Ground-space overlaps and the gap of a qubit chain with a matrix-product ground state

On an infinite chain with the states |0⟩, |1⟩, Ω has amplitudes ⋯A(s₁)A(s₂)⋯, where
A(0) = [[0,1,0], [0,0,3], [2,0,0]]
A(1) = [[2,0,0], [0,−2,0], [0,0,3]]
In H = Σhᵢ, each h projects 4 adjacent sites on the kernel of their density matrix in Ω. Bound the bulk gap Δ.

All bounds are rounded outwards (lower ones down, upper ones up). Percentages come from the printed bounds.

The entries of A(s₁)A(s₂)A(s₃)A(s₄) give the 4-site states that occur in Ω:
(1,1): 12|0001⟩ + 18|0010⟩ − 12|0100⟩ + 12|1000⟩ + 16|1111⟩
(1,2): 6|0000⟩ − 8|0111⟩ + 8|1011⟩ − 8|1101⟩ + 8|1110⟩
(1,3): 27|0011⟩ − 18|0101⟩ + 12|0110⟩ + 18|1001⟩ − 12|1010⟩ + 12|1100⟩
(2,1): 24|0011⟩ + 36|0101⟩ + 54|0110⟩ − 24|1001⟩ − 36|1010⟩ + 24|1100⟩
(2,2): −12|0001⟩ + 12|0010⟩ + 18|0100⟩ − 12|1000⟩ + 16|1111⟩
(2,3): 18|0000⟩ + 81|0111⟩ − 54|1011⟩ + 36|1101⟩ − 24|1110⟩
(3,1): 12|0000⟩ + 16|0111⟩ + 24|1011⟩ + 36|1101⟩ + 54|1110⟩
(3,2): 8|0011⟩ − 8|0101⟩ + 8|0110⟩ − 12|1001⟩ + 12|1010⟩ + 18|1100⟩
(3,3): 18|0001⟩ − 12|0010⟩ + 12|0100⟩ + 18|1000⟩ + 81|1111⟩
They span 9 of 16 dimensions. Products of length 4 span all 3×3 matrices and 5 sites have exactly 9 zero-energy states. So on any longer stretch those differ only by their end indices, and Ω is the infinite chain's only one.

Lower bounds. Let εₘ be the least nonzero level of m consecutive terms with open ends. Terms more than 3 apart commute, so their products are ≥ 0, and ‖h‖ ≤ 1. Squaring the block and adding its translates, as Knabe did, then gives Δ ≥ (mεₘ − 3²)/(m − 3), which no length below makes positive. A semidefinite program also finds a γ for which H² − γH splits into positive m-term pieces and positive distant products, so Δ ≥ γ.
m | largest matrix | εₘ ≥ | unknowns in the program | γ | seconds
4 | 43 | 0.1850 | 532 | 0.00667 | 0.2
5 | 86 | 0.1960 | 2420 | 0.161 | 3
6 | 171 | 0.2066 | – | not run | 0.04
7 | 342 | 0.2117 | – | not run | 0.2
8 | 683 | 0.2134 | – | not run | 1

The transfer map E(X) = ΣA(s)XA(s)ᵀ is [[4,1,0], [0,4,9], [4,0,9]] on X₁₁,X₂₂,X₃₃ and [[−4,3,0], [0,−6,6], [2,0,6]] on X₁₂,X₂₃,X₃₁ (likewise transposed). From (x − 10)(x² − 7x + 18)(x³ + 4x² − 36x − 180)² = 0 its top eigenvalue is λ = 10, with left eigenvector L = diag(6, 1, 9) and right R = diag(1, 6, 4). The next in modulus is 6.28, so the correlation length is 2.15.

Inner products of n-site ground states are entries of Eⁿ, here block by block:
E²: [[16,8,9], [36,16,117], [52,4,81]]; [[16,−30,18], [12,36,0], [4,6,36]]
E³: [[100,48,153], [612,100,1197], [532,68,765]]; [[−28,228,−72], [−48,−180,216], [56,−24,252]]
They fix δ = ‖G_XY G_YZ − G_XYZ‖, where G projects on the zero-energy states of adjacent stretches X, Y, Z. Following Fannes, Nachtergaele and Werner, cover the chain by blocks XY of m terms, s = |X| = |Z| sites apart. Each is at least εₘ(1 − G), and those projectors add up to an operator with gap at least 1 − 2δ. Averaging over the s placements gives Δ ≥ (s/m)εₘ(1 − 2δ):
4+3+4 sites: δ ≤ 0.552, no bound
4+4+4 sites: δ ≤ 0.377, Δ ≥ (4/5)·0.1960·0.246 ≥ 0.0385
5+4+5 sites: δ ≤ 0.371, Δ ≥ (5/6)·0.2066·0.258 ≥ 0.0444
5+5+5 sites: δ ≤ 0.197, Δ ≥ (5/7)·0.2117·0.606 ≥ 0.0916
6+5+6 sites: δ ≤ 0.196, Δ ≥ (6/8)·0.2134·0.608 ≥ 0.0973
Nachtergaele's martingale method instead sorts an excitation by the leftmost site Z at which it leaves the ground space. If YZ has n sites and m terms, X is infinite and δ√n < 1, then Δ ≥ εₘ(1 − δ√n)²/m:
∞+6+1 sites: δ ≤ 0.152, δ√7 ≤ 0.403, Δ ≥ 0.1850·0.597²/4 ≥ 0.0164
∞+7+1 sites: δ ≤ 0.0889, δ√8 ≤ 0.252, Δ ≥ 0.1960·0.748²/5 ≥ 0.0219
∞+8+1 sites: δ ≤ 0.0595, δ√9 ≤ 0.179, Δ ≥ 0.2066·0.821²/6 ≥ 0.0232
∞+9+1 sites: δ ≤ 0.0334, δ√10 ≤ 0.106, Δ ≥ 0.2117·0.894²/7 ≥ 0.0241
∞+10+1 sites: δ ≤ 0.0234, δ√11 ≤ 0.078, Δ ≥ 0.2134·0.922²/8 ≥ 0.0226

One site has density matrix [[9,0], [0,31]]/40. A single mode Σₓe^(ikx)(Oₓ − ⟨O⟩)Ω is orthogonal to Ω, so Δ is at most its energy f/S, where f and S are the Fourier sums over all x of ⟨O₀†HOₓ⟩ and of the connected Cₓ = ⟨O₀†Oₓ⟩. Leaving out each O that repeats a bound:
O | ⟨O⟩ | C₀, C₁, C₂ | f | k | S | Δ ≤
|0⟩⟨0| | 9/40 | 279/1600, 3/64, 9/320 | 0.333 + 0.101 cos k − 0.0360 cos 2k − 0.0282 cos 3k | 0 | 0.350 | 1.06
|0⟩⟨1| | 0 | 31/40, −3/100, 63/1000 | 1.177 + 0.2661 cos k − 0.5337 cos 2k − 0.1229 cos 3k | π | 1.034 | 0.484
|1⟩⟨0| | 0 | 9/40, −3/100, 63/1000 | 0.341 + 0.0302 cos k − 0.0379 cos 2k + 0.0201 cos 3k | π | 677/1400 | 0.523
Optimizing a plane wave of one tensor that replaces the A's on 1, 2, 3, 4, 5, 6 sites (9, 18, 36, 72, 144, 288 parameters, 0.7 s) gives Δ ≤ 0.233, 0.226, 0.220, 0.218, 0.217, 0.217 at k = π.

So 0.161 ≤ Δ ≤ 0.217, a width of 26% of the upper bound. Overlapping blocks reach 45% of the upper bound, and the martingale method 11%.